Gap of a frustration-free condensate with 6 modes

N bosons with annihilators a, b, c, d, e, f have the Hamiltonian H/N, where H = B₁†B₁ + B₂†B₂ + B₃†B₃ + B₄†B₄ + B₅†B₅ + B₆†B₆ and
B₁ = ac − 2b²
B₂ = 2ae − bd
B₃ = 4af − d²
B₄ = 4be − cd
B₅ = 2bf − de
B₆ = cf − 2e²
Bound the least nonzero level Δ as N → ∞.

All bounds are rounded outwards (lower ones down, upper ones up). The percentage width comes from the printed bounds.

H is a sum of positive terms hᵢⱼ, one for each pair of particles. On monomials in the creation operators it acts by differentiation, and is an integer matrix. It conserves n(b) + 2n(c) + n(e) and n(b) + 2n(c) − n(d) − 2n(f). Two particles: H = [[1,−4], [−2,8]] on ac,b²; H = [[4,−2], [−2,1]] on ae,bd; H = [[16,−8], [−4,2]] on af,d²; H = [[16,−4], [−4,1]] on be,cd; H = [[4,−2], [−2,1]] on bf,de; H = [[1,−4], [−2,8]] on cf,e²; and H = 0 on any other pair. So a pair term has norm 18.

Upper bounds. A condensate φ on which every B vanishes has zero energy. Move one boson to an eigenvector of the weighted sum of ∇B∇Bᵀ/|φ|². That state is an eigenstate of H/N up to an error of order 1/√N, so each nonzero eigenvalue x is at least Δ. A search for condensates with low x gave these examples. By amplitudes a:b:c:d:e:f,
1:0:0:0:0:0 has [[0,0,0,0,0,0], [0,0,0,0,0,0], [0,0,1,0,0,0], [0,0,0,0,0,0], [0,0,0,0,4,0], [0,0,0,0,0,16]], x³(x − 1)(x − 4)(x − 16) = 0, so Δ ≤ 1.
0:0:1:0:0:0 has [[1,0,0,0,0,0], [0,0,0,0,0,0], [0,0,0,0,0,0], [0,0,0,1,0,0], [0,0,0,0,0,0], [0,0,0,0,0,1]], x³(x − 1)³ = 0, so Δ ≤ 1.
0:0:0:0:0:1 has [[16,0,0,0,0,0], [0,4,0,0,0,0], [0,0,1,0,0,0], [0,0,0,0,0,0], [0,0,0,0,0,0], [0,0,0,0,0,0]], x³(x − 1)(x − 4)(x − 16) = 0, so Δ ≤ 1.
1:4:32:0:0:0 has [[1024,−512,32,0,0,0], [−512,256,−16,0,0,0], [32,−16,1,0,0,0], [0,0,0,1040,−520,0], [0,0,0,−520,260,0], [0,0,0,0,0,1104]]/1041, x³(347x − 368)(347x − 427)(1041x − 1300) = 0, so Δ ≤ 368/347.
1:0:0:2:0:1 has [[8,0,0,−8,0,8], [0,4,0,0,−4,0], [0,0,3,0,0,0], [−8,0,0,8,0,−8], [0,−4,0,0,4,0], [8,0,0,−8,0,8]]/3, x³(x − 1)(3x − 8)(x − 8) = 0, so Δ ≤ 1.
0:0:32:0:4:1 has [[1104,0,0,0,0,0], [0,260,0,−520,0,0], [0,0,1,0,−16,32], [0,−520,0,1040,0,0], [0,0,−16,0,256,−512], [0,0,32,0,−512,1024]]/1041, x³(347x − 368)(347x − 427)(1041x − 1300) = 0, so Δ ≤ 368/347.

Lower bounds. H² sums products of pair terms that coincide (≥ 0), share one particle (T) or are disjoint (R ≥ 0). If T + tR ≥ κH for n particles and some fixed t, averaging over the n-subsets of N particles gives T + tR(n − 3)/(N − 3) ≥ κH(N − 2)/(n − 2). For large N the left side is at most H², so Δ ≥ κ/(n − 2). For n = 3, κ is the least generalized eigenvalue away from the zero mode. On the classes of connected states on which H acts, leaving out repeated spectra:
a²c,ab²: H = [[2,−4], [−4,8]], T = [[2,−4], [−4,8]], κ = 1
a²e,abd: H = [[8,−2], [−4,1]], T = [[32,−8], [−16,4]], κ = 4
a²f,ad²: H = [[32,−8], [−8,2]], T = [[512,−128], [−128,32]], κ = 16
abe,acd,b²d: H = [[20,−4,−4], [−4,2,−4], [−2,−2,10]], T = [[132,−12,−84], [−12,2,4], [−42,2,34]], 3κ² − 26κ + 15 = 0, κ = (13 − 2√31)/3
abf,ade,bd²: H = [[20,−2,−8], [−2,5,−4], [−4,−2,4]], T = [[128,−24,−40], [−24,12,0], [−20,0,10]], (2κ − 3)(3κ − 20) = 0, κ = 3/2
ace,b²e,bcd: H = [[5,−4,−2], [−2,40,−4], [−2,−8,2]], T = [[8,−128,12], [−64,1024,−96], [12,−192,18]], κ(3κ − 77) = 0, κ = 0
acf,ae²,b²f,bde,cd²: H = [[18,−4,−4,0,−8], [−2,16,0,−2,0], [−2,0,16,−2,0], [0,−4,−4,18,−8], [−4,0,0,−4,4]], T = [[66,−100,−100,48,−32], [−50,160,16,−58,32], [−50,16,160,−58,32], [48,−116,−116,90,−40], [−16,32,32,−20,10]], (3κ + 1)(κ − 9)(2κ² − 31κ + 45) = 0, κ = −1/3
That proves nothing.
For n = 4, t = 1, κ is the least generalized eigenvalue away from the zero mode. On the worst classes of connected states on which H acts, leaving out repeated spectra:
a²be,a²cd,ab²d: H = [[24,−4,−4], [−4,3,−4], [−4,−4,10]], T + R = [[296,−24,−100], [−24,6,0], [−100,0,50]], 7κ² − 105κ + 150 = 0, κ = 1.599
a²cf,a²e²,ab²f,abde,acd²,b²d²: H = [[35,−4,−4,0,−8,0], [−2,24,0,−2,0,0], [−4,0,32,−2,0,−8], [0,−8,−4,22,−8,−8], [−8,0,0,−4,5,−4], [0,0,−4,−2,−2,14]], T + R = [[710,−200,−232,48,−176,64], [−100,448,16,−82,32,16], [−232,32,680,−82,64,−208], [96,−328,−164,254,−64,−184], [−176,64,64,−32,50,−8], [32,16,−104,−46,−4,124]], κ = 1.380
abef,acdf,ade²,b²df,bd²e,cd³: H = [[40,−4,−4,−4,−8,0], [−4,19,−4,−4,0,−24], [−2,−2,18,0,−4,0], [−2,−2,0,18,−4,0], [−4,0,−4,−4,22,−12], [0,−4,0,0,−4,9]], T + R = [[1064,−152,−164,−164,−320,192], [−152,166,−96,−96,160,−240], [−82,−48,234,32,−124,96], [−82,−48,32,234,−124,96], [−160,80,−124,−124,268,−168], [32,−40,32,32,−56,66]], (9κ − 101)(451κ⁴ − 23657κ³ + 363078κ² − 1526412κ + 1266456) = 0, κ = 1.095
ac²e,b²ce,bc²d: H = [[6,−4,−2], [−4,40,−8], [−2,−8,3]], T + R = [[18,−132,24], [−132,1064,−200], [24,−200,38]], 7κ² − 189κ + 54 = 0, κ = 0.2888
ac²f,ace²,b²cf,b²e²,bcde,c²d²: H = [[20,−4,−4,0,0,−8], [−4,17,0,−4,−2,0], [−4,0,17,−4,−2,0], [0,−2,−2,80,−4,0], [0,−4,−4,−16,19,−16], [−4,0,0,0,−4,6]], T + R = [[140,−112,−112,32,48,−64], [−112,200,32,−320,−46,64], [−112,32,200,−320,−46,64], [16,−160,−160,5248,−320,64], [96,−92,−92,−1280,206,−128], [−32,32,32,64,−32,28]], (17κ − 168)(201κ⁴ − 17311κ³ + 281080κ² − 833500κ + 240192) = 0, κ = 0.3226
So Δ ≥ 0.144.

Lower bounds on Δ as n grows. Knabe's version uses only the n-particle gap ε and the pair term's norm, and the other columns are κ/(n − 2):
n | largest matrix | gap ε of H ≥ | Knabe (ε − 18)/(n − 2) | t = 0 | t = 1 | t = 100 | seconds
3 | 5 | 6 | none | fails (≈ −0.33) | fails (≈ −0.33) | fails (≈ −0.33) | 0.05
4 | 6 | 7 | none | fails (≈ −0.0049) | 0.144 | 0.144 | 0.2
5 | 9 | 8 | none | 0.118 | 0.252 | 0.252 | 0.5
7 | 18 | 10 | none | 0.235 | 0.402 | 0.402 | 0.8
10 | 40 | 13 | none | 0.338 | 0.541 | 0.541 | 2

So 0.541 ≤ Δ ≤ 1, a width of 46% of the upper bound. A worst state (uncertified) at n = 10, t = 100 has mean composition 8:2:80:2:8:≈0%, against 0:0:100:0:0:0% for the nearest tied best condensate above.